Be₃He¹³⁺ as a square, lowest π state: a two-sided bound from Temple's inequality, with the next level bounded by Sturmians

An electron moves around these fixed nuclei, with positions (x, y, z) in bohr:
  1: charge 2 at (0.512, 0.512, 0)
  2: charge 4 at (−0.288, 0.512, 0)
  3: charge 4 at (−0.288, −0.288, 0)
  4: charge 4 at (0.512, −0.288, 0)
E is the lowest level that is odd in z. In atomic units, without the constant repulsion between the nuclei, H = −∇²/2 + V, where V is the sum over the nuclei of −(charge)/(distance from the nucleus). The lowest such state is χ = z times a positive function, as it has no nodes beyond those that its symmetry forces. Since ∇²χ = 0, ∇²(χf) = χΔf, where Δf = ∇²f + 2∇χ·∇f/χ.
A variational calculation with many Gaussians gives E ≈ −12.305 (computed). It guides the search, but the proof does not rely on it. The task is to bound E from both sides, without a basis set. Proved bounds are rounded outwards at each step, and the window comes from the printed bounds.

Let E₁ be the next level among states that are odd in z, as the lowest one is. On these states (H − E)(H − E₁) ≥ 0, as no level lies between. For a trial state with mean ⟨H⟩ < E₁ and variance σ² = ⟨H²⟩ − ⟨H⟩², that gives
  ⟨H⟩ − σ²/(E₁ − ⟨H⟩) ≤ E ≤ ⟨H⟩ (Temple's inequality).
E₁ may be replaced by a proved lower bound that is still above ⟨H⟩, but not by a variational estimate, which is too high. So first bound E₁ from below.

Let T = (k² − ∇²)/2. By the Birman–Schwinger principle, H has as many levels below −k²/2 as −kT⁻¹V has eigenvalues above k. For one nucleus of charge Z, that operator's eigenvalues are Z/n, and its eigenfunctions are the Sturmians of shell n, which are hydrogen-like orbitals that all have the exponent k. Keep the shells n ≤ N on each nucleus, and raise its other eigenvalues to Z/(N + 1). In the inner product ⟨f|T|g⟩, that gives
  −kT⁻¹V ≤ C + F,
where the number C is the sum of Z/(N + 1) over the nuclei, and F is the sum of Z(1/n − 1/(N + 1)) times the projection on each shell that is kept. F has finite rank, so its eigenvalues are those of a small matrix of the Sturmians' overlaps. These are polynomials times exponentials, such as (1 + kR) exp(−kR) for two 1s Sturmians a distance R apart. If C plus F's second largest eigenvalue on these states is at most k, then E₁ ≥ −k²/2. Each step tries one more shell on each group of nuclei, up to N = 3, and keeps the best if it gains enough. Here are the smallest such k, rounded up, as shells are added, where N is listed for the groups of nuclei {1}, {2, 4} and {3}:
  N | size of the matrix | C | k | F's two largest eigenvalues | −k²/2, rounded down
  2, 2, 2 | 4 | 4.667 | 5.31 | 0.852, 0.635 | −14.10
  3, 2, 2 | 7 | 4.500 | 5.16 | 0.924, 0.659 | −13.32
  2, 3, 2 | 10 | 4.000 | 4.96 | 1.270, 0.957 | −12.31 (kept)
  2, 2, 3 | 7 | 4.333 | 5.06 | 1.140, 0.726 | −12.81
  3, 3, 2 | 13 | 3.833 | 4.82 | 1.387, 0.982 | −11.62
  2, 3, 3 | 13 | 3.667 | 4.7 | 1.585, 1.026 | −11.05 (kept)
  3, 3, 3 | 16 | 3.500 | 4.56 | 1.712, 1.059 | −10.40 (kept)
At k = 4.56, the condition was verified in interval arithmetic, which proves E₁ ≥ −10.4.

Terms that are alike share a coefficient, and are written as sums:
  Σ is over all the nuclei
  Σ_A is over nucleus 1
  Σ_B is over nuclei 2 and 4
  Σ_C is over nucleus 3
  Σ_K is over the pairs (1, 2) and (1, 4), 0.80 apart
  Σ_L is over the pairs (2, 3) and (4, 3), 0.80 apart
  Σ_M is over the pair (1, 3), 1.1 apart
  Σ_N is over the pair (2, 4), 1.1 apart
  Σ_T is over the triples (1, 2, 3) and (1, 4, 3)
  Σ_U is over the triple (1, 2, 4)
Inside a sum, a, b and d are the electron's distances from the first, second and third nucleus. So |∇a| = 1 and Δa = 4/a, and c = ∇a·∇b is the cosine of the angle between the directions to the two nuclei. Also r² = x² + y² + z².

Now take ψ = χP, with P a combination of Slater-like functions, so that Hψ = χ(VP − ΔP/2). The variance is the mean square of Hψ/ψ − ⟨H⟩, the deviation of the local energy. The tables of regions show where that is large, but do not steer the search. Each round scans a fixed list of functions, with exponents and constants sized from the variational calculation, skipping any that are nearly combinations of those in use. Of the candidates that do not raise ⟨H⟩ too far, it keeps the one that gives the least σ². The others shown are sampled afterwards, favouring a low σ² or ⟨H⟩ but leaving out near-ties with the one kept. These rounds are only computed, and the last state is then treated rigorously.

Using the computed E, draw an exponent at random near 0.9√(−2E), and round it. Start with equal orbitals on all the nuclei, P = Σ(exp(−4.5a)).
Then ⟨H⟩ ≈ −11.15 and σ² ≈ 27. Temple's correction is about 27/0.75 ≈ 36.

Round 1. The variance comes from these regions:
  region | probability | share of σ² | mean deviation there
  within 0.3 of nucleus 1 | 3% | 34% | 16
  within 0.3 of nucleus 2 or 4 | 5% | 26% | 9
  within 0.3 of nucleus 3 | 2% | 12% | 8
  in between | 85% | 27% | −1.1
  over 1 from every nucleus | 5% | 1% | −1.7
Some of the candidates have these Laplacians:
  f = Σ_K((b² − a²) exp(−6b)), Δf = Σ_K((24a²/b − 48b − 36a² + 24ac + 36b²) exp(−6b)).
  f = Σ_M(exp(−4.5a)/(0.5 + b)), Δf = Σ_M((−18/(a(0.5 + b)) + 20.25/(0.5 + b) − 4/(b(0.5 + b)²) + 9c/(0.5 + b)² + 2/(0.5 + b)³) exp(−4.5a)).
  f = exp(−4.5√(0.5 + r²)), Δf = (20.25r²/(0.5 + r²) + 4.5r²/((0.5 + r²)√(0.5 + r²)) − 22.5/√(0.5 + r²)) exp(−4.5√(0.5 + r²)).
  f = Σ_A(exp(−4.5a)/(2 + a)), Δf = Σ_A((−18/(a(2 + a)) + 20.25/(2 + a) − 4/(a(2 + a)²) + 9/(2 + a)² + 2/(2 + a)³) exp(−4.5a)).
  f = Σ_K(b exp(−4.5a)), Δf = Σ_K((4/b − 18b/a + 20.25b − 9c) exp(−4.5a)).
  f = Σ_N((a + b) exp(−2.25a − 2.25b)), Δf = Σ_N((4/a − 9(a + b)/a + 4/b − 9(a + b)/b − 9(1 + c) + 10.125(1 + c)(a + b)) exp(−2.25a − 2.25b)).
With the coefficients that minimize σ² for each of the 90 candidates, the results include:
  function | its coefficient | ⟨H⟩ | σ²
  Σ_K((b² − a²) exp(−6b)) | 0.75 | −11.245 | 22.6
  Σ_M(exp(−4.5a)/(0.5 + b)) | −0.89 | −11.277 | 23.8
  exp(−4.5√(0.5 + r²)) | 40 | −12.247 | 1.06
  Σ_A(exp(−4.5a)/(2 + a)) | −1.4 | −11.396 | 21.0
  Σ_K(b exp(−4.5a)) | −0.34 | −11.313 | 24.0
  Σ_N((a + b) exp(−2.25a − 2.25b)) | 21 | −12.022 | 1.67
Keep exp(−4.5√(0.5 + r²)). Rounded, P = Σ(exp(−4.5a)) + 40 exp(−4.5√(0.5 + r²)).
Then ⟨H⟩ ≈ −12.25 and σ² ≈ 1.1. Temple's correction is about 1.1/1.9 ≈ 0.58.

Round 2. The variance comes from these regions:
  region | probability | share of σ² | mean deviation there
  within 0.3 of nucleus 1 | 1% | 30% | 5
  within 0.3 of nucleus 2 or 4 | 2% | 10% | −1.8
  within 0.3 of nucleus 3 | 1% | 8% | −2.1
  in between | 87% | 50% | within ±0.05
  over 1 from every nucleus | 9% | 2% | 0.5
Some of the candidates have these Laplacians:
  f = Σ_K((a − b) exp(−4.5a)), Δf = Σ_K((4/a − 4/b − 27 + 18b/a + 20.25a − 20.25b + 9c) exp(−4.5a)).
  f = Σ_C(a exp(−15a)), Δf = Σ_C((4/a − 90 + 225a) exp(−15a)).
  f = Σ_M(exp(−0.9a − 3.6b)), Δf = Σ_M((−3.6/a − 14.4/b + 0.81(17 + 8c)) exp(−0.9a − 3.6b)).
  f = Σ_M((a² − b²) exp(−6a)), Δf = Σ_M((−48a + 24b²/a + 36a² − 36b² + 24bc) exp(−6a)).
With the coefficients that minimize σ² for each of the 89 candidates, the results include:
  function | its coefficient | ⟨H⟩ | σ²
  Σ_K((a − b) exp(−4.5a)) | 0.46 | −12.278 | 0.516
  Σ_C(a exp(−15a)) | 5.1 | −12.246 | 1.02
  Σ_M(exp(−0.9a − 3.6b)) | 2.1 | −12.243 | 0.933
  Σ_M((a² − b²) exp(−6a)) | 0.56 | −12.276 | 0.542
Keep Σ_K((a − b) exp(−4.5a)). Rounded, P = Σ(exp(−4.5a)) + 30 exp(−4.5√(0.5 + r²)) + 0.5 Σ_K((a − b) exp(−4.5a)).
Then ⟨H⟩ ≈ −12.27 and σ² ≈ 0.53. Temple's correction is about 0.53/1.9 ≈ 0.28.

Round 3. The variance comes from these regions:
  region | probability | share of σ² | mean deviation there
  within 0.3 of nucleus 1 | under 0.5% | 2% | −0.7
  within 0.3 of nucleus 2 or 4 | 2% | 22% | −0.3
  within 0.3 of nucleus 3 | 2% | 7% | −1.2
  in between | 87% | 65% | within ±0.05
  over 1 from every nucleus | 9% | 4% | 0.5
Some of the candidates have these Laplacians:
  f = Σ_L((b − a) exp(−4.5b)), Δf = Σ_L((−4/a + 4/b − 27 + 18a/b − 20.25a + 20.25b + 9c) exp(−4.5b)).
  f = Σ_L((a² − b²) exp(−6a)), Δf = Σ_L((−48a + 24b²/a + 36a² − 36b² + 24bc) exp(−6a)).
  f = Σ_A(exp(−15a)), Δf = Σ_A((225 − 60/a) exp(−15a)).
  f = Σ_L(ab exp(−7.5a − 7.5b)), Δf = Σ_L((4a/b + 4b/a − 15a(3 + c) − 15b(3 + c) + 2c + 112.5ab(1 + c)) exp(−7.5a − 7.5b)).
  f = Σ_B(a² exp(−15a)), Δf = Σ_B((10 − 120a + 225a²) exp(−15a)).
  f = Σ_K(exp(−3a − 3b)), Δf = Σ_K((−12/a − 12/b + 18 + 18c) exp(−3a − 3b)).
With the coefficients that minimize σ² for each of the 88 candidates, the results include:
  function | its coefficient | ⟨H⟩ | σ²
  Σ_L((b − a) exp(−4.5b)) | no gain (meaning under about 1%)
  Σ_L((a² − b²) exp(−6a)) | 0.50 | −12.283 | 0.347
  Σ_T(exp(−1.5a − 1.5b − 1.5d)) | 4.7 | −12.281 | 0.313
  Σ_A(exp(−15a)) | no gain
  Σ_L(ab exp(−7.5a − 7.5b)) | 350 | −12.286 | 0.352
  Σ_B(a² exp(−15a)) | no gain
  Σ_K(exp(−3a − 3b)) | 0.85 | −12.280 | 0.484
Keep Σ_T(exp(−1.5a − 1.5b − 1.5d)). Rounded, P = Σ(exp(−4.5a)) + 23 exp(−4.5√(0.5 + r²)) + 0.6 Σ_K((a − b) exp(−4.5a)) + 5 Σ_T(exp(−1.5a − 1.5b − 1.5d)).
Then ⟨H⟩ ≈ −12.28 and σ² ≈ 0.32. Temple's correction is about 0.32/1.9 ≈ 0.17.

Round 4. The variance comes from these regions:
  region | probability | share of σ² | mean deviation there
  within 0.3 of nucleus 1 | 1% | 8% | 1.0
  within 0.3 of nucleus 2 or 4 | 2% | 16% | −0.2
  within 0.3 of nucleus 3 | 1% | 6% | −0.9
  in between | 88% | 68% | −0.01
  over 1 from every nucleus | 8% | 2% | 0.28
Some of the candidates have these Laplacians:
  f = Σ_N((a − b)² exp(−2.25a − 2.25b)), Δf = Σ_N((8(a − b)/a − 9(a − b)²/a − 8(a − b)/b − 9(a − b)²/b + 4(1 − c) + 10.125(1 + c)(a − b)²) exp(−2.25a − 2.25b)).
  f = Σ_L((a − b)² exp(−2.25a − 2.25b)), Δf = Σ_L((8(a − b)/a − 9(a − b)²/a − 8(a − b)/b − 9(a − b)²/b + 4(1 − c) + 10.125(1 + c)(a − b)²) exp(−2.25a − 2.25b)).
  f = Σ_L(exp(−2.25a − 2.25b)/(a + b)), Δf = Σ_L((−9/(a(a + b)) − 9/(b(a + b)) + 10.125(1 + c)/(a + b) − 4/(a(a + b)²) − 4/(b(a + b)²) + 9(1 + c)/(a + b)² + 4(1 + c)/(a + b)³) exp(−2.25a − 2.25b)).
  f = Σ_L((a − b) exp(−4.5a)), Δf = Σ_L((4/a − 4/b − 27 + 18b/a + 20.25a − 20.25b + 9c) exp(−4.5a)).
With the coefficients that minimize σ² for each of the 87 candidates, the results include:
  function | its coefficient | ⟨H⟩ | σ²
  Σ_N((a − b)² exp(−2.25a − 2.25b)) | 2.9 | −12.281 | 0.287
  Σ_L((a − b)² exp(−2.25a − 2.25b)) | no gain
  Σ_U(exp(−1.5a − 1.5b − 1.5d)) | −9.4 | −12.296 | 0.174
  Σ_L(exp(−2.25a − 2.25b)/(a + b)) | 1.2 | −12.293 | 0.201
  Σ_L((a − b) exp(−4.5a)) | 0.36 | −12.288 | 0.258
Keep Σ_U(exp(−1.5a − 1.5b − 1.5d)). Rounded, P = Σ(exp(−4.5a)) + 16 exp(−4.5√(0.5 + r²)) + 0.5 Σ_K((a − b) exp(−4.5a)) + 13 Σ_T(exp(−1.5a − 1.5b − 1.5d)) − 9 Σ_U(exp(−1.5a − 1.5b − 1.5d)).
Then ⟨H⟩ ≈ −12.297 and σ² ≈ 0.17. Temple's correction is about 0.17/1.9 ≈ 0.089.

Round 5. The variance comes from these regions:
  region | probability | share of σ² | mean deviation there
  within 0.3 of nucleus 1 | under 0.5% | 10% | 1.4
  within 0.3 of nucleus 2 or 4 | 2% | 17% | −0.1
  within 0.3 of nucleus 3 | 2% | 6% | 0.2
  in between | 89% | 66% | −0.02
  over 1 from every nucleus | 7% | 1% | 0.14
Some of the candidates have these Laplacians:
  f = Σ_L(exp(−0.9a − 3.6b)), Δf = Σ_L((−3.6/a − 14.4/b + 0.81(17 + 8c)) exp(−0.9a − 3.6b)).
  f = Σ_M(exp(−3a − 3b)), Δf = Σ_M((−12/a − 12/b + 18 + 18c) exp(−3a − 3b)).
  f = Σ_M(a exp(−4.5b)), Δf = Σ_M((4/a − 18a/b + 20.25a − 9c) exp(−4.5b)).
  f = Σ_L(ab exp(−3a − 3b)), Δf = Σ_L((4a/b + 4b/a − 6a(3 + c) − 6b(3 + c) + 2c + 18ab(1 + c)) exp(−3a − 3b)).
With the coefficients that minimize σ² for each of the 86 candidates, the results include:
  function | its coefficient | ⟨H⟩ | σ²
  Σ_L(exp(−0.9a − 3.6b)) | no gain
  Σ_M(exp(−3a − 3b)) | −16 | −12.2975 | 0.0651
  Σ_M(a exp(−4.5b)) | 0.099 | −12.2968 | 0.171
  Σ_L(ab exp(−3a − 3b)) | 9.4 | −12.3000 | 0.104
Keep Σ_M(exp(−3a − 3b)). Rounded, P = Σ(exp(−4.5a)) + 8 exp(−4.5√(0.5 + r²)) + 0.4 Σ_K((a − b) exp(−4.5a)) + 25 Σ_T(exp(−1.5a − 1.5b − 1.5d)) − 16 Σ_U(exp(−1.5a − 1.5b − 1.5d)) − 16 Σ_M(exp(−3a − 3b)).
Then ⟨H⟩ ≈ −12.298 and σ² ≈ 0.066. Temple's correction is about 0.066/1.9 ≈ 0.035.

Round 6. The variance comes from these regions:
  region | probability | share of σ² | mean deviation there
  within 0.3 of nucleus 1 | under 0.5% | 1% | 0.27
  within 0.3 of nucleus 2 or 4 | 3% | 17% | 0.3
  within 0.3 of nucleus 3 | 2% | 7% | −0.4
  in between | 88% | 70% | −0.02
  over 1 from every nucleus | 7% | 5% | 0.18
Some of the candidates have these Laplacians:
  f = exp(−6√(0.5 + r²)), Δf = (36r²/(0.5 + r²) + 6r²/((0.5 + r²)√(0.5 + r²)) − 30/√(0.5 + r²)) exp(−6√(0.5 + r²)).
  f = Σ_C(a exp(−6a)), Δf = Σ_C((4/a − 36 + 36a) exp(−6a)).
  f = Σ_B(a³ exp(−4.5a)), Δf = Σ_B((18a − 45a² + 20.25a³) exp(−4.5a)).
With the coefficients that minimize σ² for each of the 84 candidates, the results include:
  function | its coefficient | ⟨H⟩ | σ²
  Σ_M(exp(−0.9a − 3.6b)) | 2.2 | −12.3006 | 0.0363
  exp(−6√(0.5 + r²)) | −14 | −12.2976 | 0.0618
  Σ_T((a + b + d) exp(−1.5a − 1.5b − 1.5d)) | 0.29 | −12.2971 | 0.0636
  Σ_L(exp(−0.9a − 3.6b)) | 0.86 | −12.3015 | 0.0315
  Σ_C(a exp(−6a)) | 2.2 | −12.3017 | 0.0417
  Σ_B(a³ exp(−4.5a)) | −0.16 | −12.2979 | 0.0639
Keep Σ_L(exp(−0.9a − 3.6b)). Rounded, P = Σ(exp(−4.5a)) + 9 exp(−4.5√(0.5 + r²)) + 0.4 Σ_K((a − b) exp(−4.5a)) + 31 Σ_T(exp(−1.5a − 1.5b − 1.5d)) − 16 Σ_U(exp(−1.5a − 1.5b − 1.5d)) − 26 Σ_M(exp(−3a − 3b)) + 0.9 Σ_L(exp(−0.9a − 3.6b)).
Then ⟨H⟩ ≈ −12.301 and σ² ≈ 0.032. Temple's correction is about 0.032/1.9 ≈ 0.017.

Round 7. The variance comes from these regions:
  region | probability | share of σ² | mean deviation there
  within 0.3 of nucleus 1 | under 0.5% | 2% | −0.06
  within 0.3 of nucleus 2 or 4 | 3% | 5% | −0.19
  within 0.3 of nucleus 3 | 2% | 15% | 0.1
  in between | 88% | 65% | −0.01
  over 1 from every nucleus | 7% | 13% | 0.21
Some of the candidates have these Laplacians:
  f = Σ_M(exp(−2.25a − 4.5b)), Δf = Σ_M((−9/a − 18/b + 5.0625(5 + 4c)) exp(−2.25a − 4.5b)).
  f = Σ_L(exp(−3.6a − 0.9b)), Δf = Σ_L((−14.4/a − 3.6/b + 0.81(17 + 8c)) exp(−3.6a − 0.9b)).
  f = Σ_K(exp(−7.5a − 7.5b)), Δf = Σ_K((−30/a − 30/b + 112.5(1 + c)) exp(−7.5a − 7.5b)).
With the coefficients that minimize σ² for each of the 83 candidates, the results include:
  function | its coefficient | ⟨H⟩ | σ²
  Σ_M(exp(−2.25a − 4.5b)) | −10 | −12.3035 | 0.0191
  Σ_M((a² − b²) exp(−6a)) | no gain
  Σ_A(exp(−4.5a)/(2 + a)) | no gain
  Σ_L(exp(−3.6a − 0.9b)) | 57 | −12.3033 | 0.0181
  Σ_K(exp(−7.5a − 7.5b)) | no gain
Keep Σ_L(exp(−3.6a − 0.9b)). Rounded, P = Σ(exp(−4.5a)) + 370 exp(−4.5√(0.5 + r²)) − 2 Σ_K((a − b) exp(−4.5a)) + 380 Σ_T(exp(−1.5a − 1.5b − 1.5d)) − 70 Σ_U(exp(−1.5a − 1.5b − 1.5d)) − 350 Σ_M(exp(−3a − 3b)) + 48 Σ_L(exp(−0.9a − 3.6b)) + 57 Σ_L(exp(−3.6a − 0.9b)).
Then ⟨H⟩ ≈ −12.3033 and σ² ≈ 0.018. Temple's correction is about 0.018/1.9 ≈ 0.0095.
One more round still finds a gain, but only seven rounds were planned, so stop here.

For the last state kept, integration with interval arithmetic on boxes, with separate bounds at the nuclei and far away, gives −12.30413 ≤ ⟨H⟩ ≤ −12.30256 and σ² ≤ 0.0188. Temple's correction is at most 0.0188/1.90 ≤ 0.00990, which proves −12.31403 ≤ E ≤ −12.30256, a window of 0.011.